C–D stretches of acryloyl chloride, deuterated, with 4 quanta

In acryloyl chloride (SMILES C=CC(=O)Cl), with the dihedral O–C–C–C near 0°, take 2 C–D bonds that share their C atom (with D in place of H), namely those of the CD₂ group, and no other motion. With Δrᵢ a bond's extension and Morse parameters a = 1.9 Å⁻¹, let xᵢ = aᵢΔrᵢ ∈ ℝ, pᵢ = −i∂/∂xᵢ and yᵢ = 1 − exp(−xᵢ). Masses, angles and B3LYP/def2-SVP force constants, rounded, give in cm⁻¹

H = 35.3(p₁² + p₂²) − 4.78p₁p₂ + 39400y₁² + 39300y₂² − 30y₁y₂.

With eigenvalues E₀ ≤ E₁ ≤ … counted by multiplicity, enclose the cluster E₁₀ to E₁₄, in which the bonds share 4 quanta. All claims are about this model, not about experiment.

Bounds, including derived ones and the highest Ritz value, are rounded outwards (lower ones down, upper ones up), and the fraction paid for each cross term is rounded up. Percentages come from the printed numbers.

Uncoupled, the Morse levels are 2358.661(v + ½) − 35.3(v + ½)² for bond 1 and 2355.666(v + ½) − 35.3(v + ½)² for bond 2. In products of those states the cluster's diagonal energies are 11068.1 for |40⟩; 11276.8 for |31⟩; 11344.4 for |22⟩; 11270.8 for |13⟩; 11056.1 for |04⟩. Moving one quantum gives elements such as ⟨40|H|31⟩ = −142.4 and ⟨31|H|22⟩ = −174.7; for harmonic bonds 1 and 2 with a single quantum it would be −2.39·33.39 − 15/33.39 = −80.3, where 33.39 is the geometric mean of √(39400/35.3) and √(39300/35.3). The eigenvalues of this block are the usual local-mode estimate, and are not bounds.

To count levels, pay for each cross term out of its two squares (2|ab| ≤ a² + b²). That leaves 0.932 of the pᵢ² terms and 0.999 of the yᵢ² terms, so H is at least a sum of Morse oscillators with levels 2275.916(v + ½) − 32.8996(v + ½)² for bond 1 and 2273.026(v + ½) − 32.8996(v + ½)² for bond 2. It gives E₁₀ ≥ 10692.1, which is 241 too low. But it has just 15 states with at most 4 quanta, and the lowest of the others, |05⟩, proves E₁₅ ≥ 12636.1.

That is 1061 above the highest Ritz value in those 15 products, 11575.52, so Temple's inequality, with that Ritz vector's variance, gives E₁₄ ≥ 11535.63. For the other levels it would divide by spacings inside the cluster. Lehmann's method needs only the outer gap: if (H − λ)(H − 12636.1) is negative on a j-dimensional space, then E_(15−j) > λ. The table gives the distance between Lehmann's and Ritz's bounds before rounding (but with their floating-point margins), for three levels and for the widest in the cluster, which is also given relative to the cluster's spread of 633.

quanta in the basis | functions | E₀ | E₁₀ | E₁₄ | widest | widest/spread | time
≤ 4 | 15 | 0.00013 | 22 | 40 | 40 | 6.3% | 20 ms
≤ 6 | 28 | 2.2×10⁻⁶ | 4.4 | 1.2 | 4.4 | 0.70% | 40 ms
≤ 8 | 45 | 4.2×10⁻⁷ | 0.025 | 0.044 | 0.058 | 0.0092% | 40 ms
≤ 10 | 66 | 5.0×10⁻⁷ | 0.0012 | 0.0011 | 0.0016 | 0.00025% | 50 ms

The best enclosures are 2338.19573 ≤ E₀ ≤ 2338.19574 and the following. The last column is the Ritz state's weight on products with all quanta in one bond, uncertified.

level | enclosure | block's eigenvalue | which is | weight
E₁₀ | [10932.7318, 10932.7331] | 10939.05 | too high | 0.51
E₁₁ | [10985.9197, 10985.9210] | 10992.39 | too high | 0.80
E₁₂ | [11155.5845, 11155.5862] | 11162.82 | too high | 0.46
E₁₃ | [11343.6201, 11343.6216] | 11350.57 | too high | 0.20
E₁₄ | [11565.2888, 11565.2899] | 11571.42 | too high | 0.03

The same calculation encloses the lower clusters. The lowest 2 levels of a cluster span [153.49, 153.50] with 1 quantum, [122.33, 122.34] with 2, [88.043, 88.044] with 3 and [53.186, 53.190] with 4. So for these C–D bonds the span provably shrinks from 1 to 4 quanta.

Gaps and ratios use the printed bounds unless stated. Intermediate decimals and uncertified values are each rounded from full precision.